Lowest energy at 3/2 flux quanta per cell in an oblique lattice with plane group p2

A spinless charge in the infinite plane has H = (−i∇ − A)² + V, with

V = −0.1 C₁ + 0.1 C₂
C₁ = cos y
C₂ = cos(x − y)

The coordinates are the phases bᵢ·r of the cell's reciprocal basis, so ∇² = ∂x² + 0.5∂x∂y + 2∂y², with energies in units of ħ²b₁²/2m. Reciprocal vectors G = (h, j) have integer entries, and |G|² = h² + 0.5hj + 2j². Lengths are in units of 1/b₁. The field B = curl A is uniform, and B times the cell's area is 2π × 3/2. Bound the bottom E₀ of the spectrum.

Bounds are rounded outwards (lower ones down, upper ones up) unless marked ≈, and the factors exp(−X/2) and √(1 − exp(−X)) below are rounded up. Percentages come from the printed numbers.

The cell's area is 4π²/√1.9375, so B ≈ 0.33230146, and without V the Landau levels are (2n + 1)B. Term by term, V ≥ v = −(0.1×1 + 0.1×1) = −0.2. Hence E₀ ≥ B + v ≥ 0.1323. By the diamagnetic inequality, E₀ is also at least its value with no field, which plane waves put above −0.0046. To mix the two, let K = (−i∇ − A)² ≥ B and write H = 0.9K + (0.1K + V). The bracket is at least the bottom of −0.1∇² + V, which plane waves put above −0.0452. So E₀ ≥ 0.9B − 0.0452 ≥ 0.2538, better than either.

Let P project on the lowest Landau level. It turns a wave exp(iG·r) into exp(−X/2) times a unitary, with X = |G|²/2B. These are the waves of V and V²:

wave | G² | sum of coefficients' sizes ≤ | X | exp(−X/2) ≤
C₁ | 2 | 1 | 3.01 | 0.223
C₂ | 2.5 | 1 | 3.76 | 0.153
C₃ = cos x | 1 | 1 | 1.505 | 0.472
C₄ = cos(x − 2y) | 8 | 1 | 12.0 | 0.003
C₅ = cos 2y | 8 | 1 | 12.0 | 0.003
C₆ = cos(2x − 2y) | 10 | 1 | 15.0 | 0.001

So ‖PVP‖ ≤ 0.1×0.223 + 0.1×0.153 = 0.0376. Each wave leaks out of the level with amplitude √(1 − exp(−X)), so the squared coupling to higher levels is at most (0.1×0.976 + 0.1×0.989)² ≤ 0.0387. It's also at most ‖PV²P‖, and
V² = 0.01 − 0.01 C₃ − 0.01 C₄ + 0.005 C₅ + 0.005 C₆
makes that at most 0.01 + 0.01×0.472 + 0.01×0.003 + 0.005×0.003 + 0.005×0.001 ≤ 0.0148. The two blocks of H are at least B − 0.0376 ≥ 0.29470 and 3B + v ≥ 0.79690. The 2×2 matrix with that diagonal and squared coupling 0.0148 gives E₀ ≥ 0.2667, the best so far. From above, the level's Gaussian state damps each wave by exp(−X). Centred at (1, 0)π, where C₁ ≈ 1.00 and C₂ ≈ −1.00, it gives E₀ ≤ 0.3251.

The unitaries for (1, 0) and (0, 1) commute up to exp(±2πi × 2/3), so they reduce to 3×3 clock and shift matrices, times phases exp(iθ₁) and exp(iθ₂). Now let P keep N levels. At each θ, Ritz's method gives an upper bound. Any E < (2N + 1)B + v is a lower one if no eigenvalue falls below it on subtracting [PV²P − (PVP)²]/[(2N + 1)B + v − E] (Schur). The best state's energy is stationary in θ, so a grid of half-spacing δ misses it by at most ½Σ|V(G)|(|h| + |j|)²δ² ≈ 0.250δ², an allowance that the lower bounds include.

N | (2N + 1)B + v | E₀ ≥ | E₀ ≤ | width/(B − E₀) | allowance for θ | time
1 | 0.80 | 0.2880 | 0.3062 | 60% | 9.4×10⁻⁵ | 0.5 s
2 | 1.46 | 0.2984 | 0.3060 | 25% | 9.4×10⁻⁵ | 0.6 s
4 | 2.79 | 0.3012 | 0.3034 | 7.2% | 1.0×10⁻⁵ | 0.9 s
8 | 5.45 | 0.301752 | 0.301838 | 0.28% | 1.2×10⁻⁶ | 1.7 s
20 | 13.42 | 0.3017598 | 0.3017611 | 0.0043% | 1.2×10⁻⁶ | 4.1 s

So 0.3017598 ≤ E₀ ≤ 0.3017611, and the lattice lowers the energy by between 0.0305403 and 0.0305417. The lowest level's upper bound alone finds 85% of the proved 0.0305403. At other fields:

flux quanta | B | E₀ | B − E₀
0 | 0 | [−0.0046, −0.0045] | [0.0045, 0.0046]
1 | 0.22153 | [0.2012, 0.2013] | [0.0202, 0.0204]
3/2 | 0.33230146 | [0.3017598, 0.3017611] | [0.0305403, 0.0305417]
4 | 0.88614 | [0.8079, 0.8080] | [0.0781, 0.0783]